Three protons and three neutrons in the 0f7/2 shell with a Gaussian force: bounds on the lowest I = 2, T = 0 level

Three protons and three neutrons occupy one j = 7/2 orbit, a finite basis of 16 states, as in the simplest model of ⁴⁶V on a ⁴⁰Ca core. In MeV,
H = −2 n₀ − 1.46 n₁ − 1.5 n₂ − 1.59 n₃ − 0.9 n₄ − 1.82 n₅ − 0.44 n₆ − 3.05 n₇,
where n_J counts the pairs of angular momentum J = 0, …, 7 (isospin 1 for even J, 0 for odd). The pair energies come, scaled and rounded, from an attraction ∝ exp(−r²/μ²) that acts only in even partial waves, with μ = 2 in units of the oscillator length. Bound E, the lowest of the four levels with total spin I = 2 and isospin T = 0.

Bounds are rounded outwards (lower ones down, upper ones up), and the certificate's collected terms down. Gaps and percentages come from the printed numbers.

⟨H⟩ depends only on the mean n_J ≥ 0, so minimizing it under any conditions that every state obeys bounds E from below. There are 6·5/2 = 15 pairs, so E ≥ 15·(−3.05) = −45.75. Written as a sum over pairs, T² fixes Y = n₀ + n₂ + n₄ + n₆ at T(T + 1)/2 + 3·6·4/8 = 9. Likewise I² fixes X = 2 n₁ + 6 n₂ + 12 n₃ + 20 n₄ + 30 n₅ + 42 n₆ + 56 n₇ at I(I + 1) + 6·4·j(j + 1) = 6 + 378 = 384. These sum rules give −34.52, at n₀ = 55/7, n₆ = 8/7 and n₇ = 6.

The square of the rank-k multipole operator (k = 2, …, 7) can't be negative. Recoupled into pairs, it is G_k = 6 + 2 Σ R_k(J) n_J ≥ 0, with R_k(J) = −8(−1)^J{7/2 7/2 J; 7/2 7/2 k} (a 6j symbol). The isovector one (k ≥ 1) is G′_k = 18 + 2 (Σ_(J even) − 3 Σ_(J odd)) R_k(J) n_J ≥ 0. The SO(5) quasi-spin Casimir gives n₀ = [(6 − v)(16 − v)/4 + t(t + 1)]/8 at seniority v and reduced isospin t. State counting allows (v, t) = (4, 1) and (6, 0), with n₀ = 1 and 0, so n₀ ≤ 1.

Of these 14 inequalities the minimum violates six. Each step imposes the violated one that raises the bound most. Only the closest runners-up are named.
1. G′₁ = 18 − (126 n₀ − 354 n₁ + 102 n₂ − 234 n₃ + 46 n₄ − 18 n₅ − 42 n₆ + 294 n₇)/63 is −25.0 there. Imposing G′₁ ≥ 0 gives E ≥ −27.98, at n₀ = 309/56, n₁ = 131/72, n₆ = 195/56 and n₇ = 301/72. In its place, G₇ (which was −9.7) would give −29.74, n₀ ≤ 1 would give −32.30 and G₃ (which was −8.3) would give −33.25.
2. Imposing n₀ ≤ 1 gives E ≥ −26.52, at n₀ = 1, n₁ = 131/72, n₂ = 253/48, n₆ = 131/48 and n₇ = 301/72. In its place, G₃ (which was −9.1) would give −26.84, G₇ (which was −2.2) would give −27.19 and G₅ (which was −5.9) would give −27.39.
Now all 14 hold. For a certificate, subtract the conditions with rounded multipliers, collect terms, and give all 15 pairs the lowest coefficient:
H ≥ H − 0.23187 G′₁ − 0.32333 (1 − n₀) − 1.5794 (Y − 9) − 0.014722 (X − 384)
≥ 15.3708 − 2.7924 n₀ − 2.7924 n₁ − 2.7924 n₂ − 2.6279 n₃ − 2.6046 n₄ − 2.3280 n₅ − 2.7924 n₆ − 2.7924 n₇
≥ 15.3708 − 15·2.7924 ≥ −26.52.
Leaving out one group at a time, the linear program falls to −29.69 without the G′_k and to −26.69 without seniority, and can spare the even-rank G_k or the odd-rank G_k.

Trial states in this sector bound E from above. One of greatest G₂, with n_J ≈ 0.93, 1.20, 2.47, 1.25, 2.20, 1.29, 3.39, 2.26, gives E ≤ −22.02. The best I = 2, T = 0 vector in 236 determinants (60 ms), with n_J ≈ 0.43, 0.58, 2.89, 1.03, 3.80, 1.82, 1.87, 2.57, gives E ≤ −23.07. The best vector's excess of 3.45 MeV over −26.52 comes from the certificate's terms (multiplier times value in the unrounded state), led by 0.23187·6.57 for G′₁ (44%), 0.4644·1.82 for n₅ (24%), 0.1878·3.80 for n₄ (21%), 0.32333·0.565 for (1 − n₀) (5%) and 0.1645·1.03 for n₃ (5%). The other 1% is rounding.

For O of the form a†a†a† (T1) or a†a†a (T2), the three-body terms of O†O + OO† ≥ 0 cancel, which leaves 37 matrix conditions on the n_J, of size ≤ 8. Step 2 violates 19, above all T2 at rank 1/2 and isospin 1/2. That one implies −92 n₀ − 92 n₁ + 6 n₂ + 153 n₃ + 124 n₄ − 12 n₅ − 65 n₆ + 50 n₇ ≥ 0, where step 2 has −196, and this cut alone gives −26.37. With all 37, a minimum (uncertified) has n_J ≈ 1.00, 0.87, 4.53, 1.08, 0.72, 0.57, 2.75, 3.48.
conditions | E ≥ | gap | time
sum rules | −34.52 | 564% | <1 ms
linear program | −26.52 | 170% | 1 ms
+ T1 | −26.41 | 165% | 20 ms
+ T2 | −25.30 | 110% | 40 ms
Gaps to the upper bound are shares of the 2.03 MeV of binding below −21.04, the mean energy of all T = 0 states. So −25.30 ≤ E ≤ −23.07 MeV, with the lower bound from the T2 row, whose own certificate isn't printed.

Adding ⟨H⟩ ≤ −23.07 and extremizing each n_J encloses its mean in the true lowest state.
J | linear program | + T1, T2
0 | 0.00 to 1.00 | 0.00 to 1.00
1 | 0.00 to 2.55 | 0.00 to 2.10
2 | 0.37 to 6.44 | 1.09 to 5.77
3 | 0.00 to 3.35 | 0.00 to 2.98
4 | 0.00 to 8.08 | 0.19 to 7.48
5 | 0.00 to 4.59 | 0.00 to 3.15
6 | 0.00 to 4.23 | 0.00 to 3.67
7 | 1.41 to 4.19 | 1.94 to 3.55